A Schur complement for the transverse-field Ising model on a square

The bonds ⟨ij⟩ are 1–2, 1–4, 2–3, 3–4. With Pauli matrices, H = Σ J ZᵢZⱼ − Σ h Xᵢ. Enclose the lowest eigenvalue E₀ for
  (a) J = 2; h = 3
  (b) J = −1; h = 1
  (c) J = −3; h = 2

Bounds, including intermediate ones, are rounded outwards (lower ones down, upper ones up). Percentages come from the rounded numbers as printed.

(a) No off-diagonal element is positive, so by Perron–Frobenius some ground state is nonnegative and has every symmetry. Up to the site permutations (1 2 3 4) and (1 3), and flipping all spins, the amplitudes (with their weights) are ψ₁ on ↑↑↑↑ (2), ψ₂ on ↓↑↑↑ (8), ψ₃ on ↓↓↑↑ (4), ψ₄ on ↓↑↓↑ (2). The weight w counts the configurations that share an amplitude. H is symmetric for the squared norm Σ wψ², and ⟨H⟩ = Σ wψ(Hψ)/Σ wψ². On the amplitudes, H acts as
  (Hψ)₁ = 8ψ₁ − 12ψ₂
  (Hψ)₂ = −3ψ₁ − 6ψ₃ − 3ψ₄
  (Hψ)₃ = −12ψ₂
  (Hψ)₄ = −12ψ₂ − 8ψ₄

Single out ψ₄, which has the lowest diagonal entry. Call its index a, and write Hₐₖ for the coefficient of ψₖ in (Hψ)ₐ. The block Q of the other amplitudes has no positive off-diagonal element. So for any positive vector u, it exceeds the diagonal matrix of the ratios dₖ = (Qu)ₖ/uₖ by a sum of squares. Eliminating those amplitudes then proves H ≥ E, if E is below every dₖ and Σₖ HₐₖHₖₐ/(dₖ − E) ≤ Hₐₐ − E. With u = (1, …, 1) the ratios are −4, −9, −12, and E = −14.53 passes:
  36/(−9 + 14.53) ≤ 6.5100 ≤ −8 + 14.53 = 6.53.

With u = (2, 3, 3) the ratios are −10, −8, −12, and E = −14 passes:
  36/(−8 + 14) ≤ 6.0000 ≤ −8 + 14 = 6.

For an upper bound, ψ = (4, 7, 6, 15) has Hψ = (−52, −93, −84, −204) and ⟨H⟩ = (−416 − 5208 − 2016 − 6120)/(32 + 392 + 144 + 450) = −6880/509 ≤ −13.5166. Second-order perturbation theory, Hₐₐ − Σₖ HₐₖHₖₐ/(Hₖₖ − Hₐₐ), gives −8 − 9/2 = −12.5, provably too high.

Hence −14 ≤ E₀ ≤ −13.5166, a gap of 8.8% of the trial energy's depth below the best unsymmetrized configuration (at −8). Numerically (uncertified) E₀ ≈ −13.5200, so the lower bound has over 99% of the slack.

(b) Now
  (Hψ)₁ = −4ψ₁ − 4ψ₂
  (Hψ)₂ = −ψ₁ − 2ψ₃ − ψ₄
  (Hψ)₃ = −4ψ₂
  (Hψ)₄ = −4ψ₂ + 4ψ₄

Single out ψ₁. With u = (1, …, 1) the ratios are −3, −4, 0, and E = −5.57 passes:
  4/(−3 + 5.57) ≤ 1.5565 ≤ −4 + 5.57 = 1.57.

With u = (9, 7, 4) the ratios are −2, −36/7, −5, and E = −5.24 passes:
  4/(−2 + 5.24) ≤ 1.2346 ≤ −4 + 5.24 = 1.24.

For an upper bound, ψ = (29, 9, 7, 4) has Hψ = (−152, −47, −36, −20) and ⟨H⟩ = (−8816 − 3384 − 1008 − 160)/(1682 + 648 + 196 + 32) = −6684/1279 ≤ −5.2259. Second-order perturbation theory gives −4 − 1 = −5, provably too high.

Hence −5.24 ≤ E₀ ≤ −5.2259, a gap of 1.2% of the trial energy's depth below the best unsymmetrized configuration (at −4). Numerically E₀ ≈ −5.2263, so the lower bound has 97% of the slack.

(c) Now
  (Hψ)₁ = −12ψ₁ − 8ψ₂
  (Hψ)₂ = −2ψ₁ − 4ψ₃ − 2ψ₄
  (Hψ)₃ = −8ψ₂
  (Hψ)₄ = −8ψ₂ + 12ψ₄

Single out ψ₁. With u = (1, …, 1) the ratios are −6, −8, 4, and E = −14 passes:
  16/(−6 + 14) ≤ 2.0000 ≤ −12 + 14 = 2.

With u = (3, 2, 1) the ratios are −10/3, −12, −12, and E = −13.57 passes:
  16/(−10/3 + 13.57) ≤ 1.5631 ≤ −12 + 13.57 = 1.57.

For an upper bound, ψ = (16, 3, 2, 1) has Hψ = (−216, −42, −24, −12) and ⟨H⟩ = (−6912 − 1008 − 192 − 24)/(512 + 72 + 16 + 2) = −4068/301 ≤ −13.5149. Second-order perturbation theory gives −12 − 4/3 ≈ −13.333, provably too high.

Hence −13.57 ≤ E₀ ≤ −13.5149, a gap of 3.6% of the trial energy's depth below the best unsymmetrized configuration (at −12). Numerically E₀ ≈ −13.5200, so the lower bound has 91% of the slack.